The transverse-field Ising model on a butterfly with four outer sites, at Γ = 4

With Pauli matrices on 8 sites, H = C − Γ Σ Xᵢ and C = Σ J ZᵢZⱼ over 13 bonds:
J = 2 on 1–3, 1–4, 2–3, 2–4
J = 1 on 1–5, 1–6, 2–7, 2–8, 3–5, 3–7, 4–6, 4–8
J = −1 on 1–2
Bound the lowest energy E₀.

Bounds are rounded outwards (lower ones down, upper ones up), and the values g(b) are rounded down before they are summed. Errors come from the printed bounds.

C is least, −9, in 32 configurations, such as {1,2} down, which frustrates 3–5, 3–7, 4–6, 4–8. So −9 − 8×4 = −41 ≤ E₀ ≤ −32, the energy with every X = 1. Give each site half of its bonds' energy, of size at most ½Σ|J|. Xᵢ anticommutes with that, so E₀ ≥ −4×√(4² + 1²) − 2×√(4² + 3²) − 2×√(4² + 3.5²) ≥ −37.123. That ignores frustration. Sharing out only 0.95C, and bounding the rest by C's minimum, E₀ ≥ −0.05×9 − 4×√(4² + 0.95²) − 2×√(4² + 2.85²) − 2×√(4² + 3.325²) ≥ −37.121.

No off-diagonal element is positive, so E₀ ≥ min Hψ/ψ over configurations, for any ψ > 0 (Barta). Take ψ = r^(C/2) with r = 0.893. If flipping site i raises C by 2bᵢ, then Hψ/ψ = Σ g(bᵢ) with g(b) = −b/2 − 4×0.893ᵇ, which is at least −5.312 at b = 7, −5.029 at 6, −4.772 at 5, −4.544 at 4, −4.349 at 3, −4.19 at 2, −4.072 at 1, −4 at 0, −3.98 at −1, −4.016 at −2, −4.118 at −3, −4.291 at −4, −4.544 at −5, −4.888 at −6, −5.333 at −7. The worst configuration at each value of C:
C | configurations | down spins of the worst | Hψ/ψ
−9 | 32 | {1,2} | 2g(7) + 2g(2) + 4g(0) ≥ −35.004
−5 | 16 | {4,5,7} | g(6) + 2g(2) + 2g(1) + 2g(0) + g(−2) ≥ −33.569
−3 | 32 | {2,5,6} | g(5) + 2g(2) + 4g(0) + g(−3) ≥ −33.27
−1 | 34 | {4,5} | g(6) + g(2) + g(1) + 2g(0) + g(−1) + g(−2) + g(−4) ≥ −33.578
1 | 64 | {2,5} | g(5) + g(2) + 3g(0) + 2g(−2) + g(−5) ≥ −33.538
3 | 24 | {3} | g(6) + 2g(0) + 2g(−1) + 2g(−2) + g(−6) ≥ −33.909
5 | 32 | {1} | g(5) + 2g(0) + 4g(−2) + g(−7) ≥ −34.169
7 | 12 | {5,7} | 2g(2) + 3g(−2) + 2g(−3) + g(−6) ≥ −33.552
11 | 8 | {5} | g(2) + 3g(−2) + g(−3) + g(−4) + g(−5) + g(−6) ≥ −34.079
15 | 2 | {} | 4g(−2) + 2g(−5) + 2g(−6) ≥ −34.928
So Barta's bound is E₀ ≥ −35.004.

The eigenvector certifies −33.62864 ≤ E₀ ≤ −33.62863. It has mean X ≈ 0.95, and weight ≈ 0.36 on the 32 minima of C. Optimized Barta and Rayleigh bounds, with sizes counted after symmetry, and errors from that upper end relative to the 1.62863 that it gains below −32:
  log ψ ∝ C (1 parameter): −34.991 (84%) and −33.592 (2.2%)
  a weight per bond (4 parameters): −34.175 (34%) and −33.615 (0.84%)
  + ZᵢZⱼ at distance 2 (9 parameters): −33.744 (7.1%) and −33.62819 (0.027%)
  + all ZᵢZⱼ (10 parameters): −33.744 (7.1%) and −33.62820 (0.026%)
  + any function of each bᵢ (18 parameters): −33.659 (1.9%) and −33.62856 (<0.01%)
Minimizing ⟨H⟩ subject only to ⟨O†O⟩ ≥ 0 needs no enumeration. It gives −33.720 (5.6%; 33 moments) with O spanned by 1 and single Paulis, −33.720 (5.6%; 65 moments) with bond ZZ too and −33.62874 (<0.01%; 342 moments, 0.5 s) with all bond strings.

The two simple lower bounds at other fields, each retuned, with wC shared out among the sites and the rest bounded by C's minimum:
Γ | w | anticommutation ≥ | r | Barta ≥ | E₀ ≤
0.25 | 0.05 | −10.77 | 0.58 | −10.18 | −10.03
1 | 0.25 | −16.04 | 0.736 | −14.32 | −13.53
3 | 0.75 | −30.10 | 0.8654 | −27.68 | −26.20
10 | 1 | −82.27 | 0.9525 | −81.39 | −80.63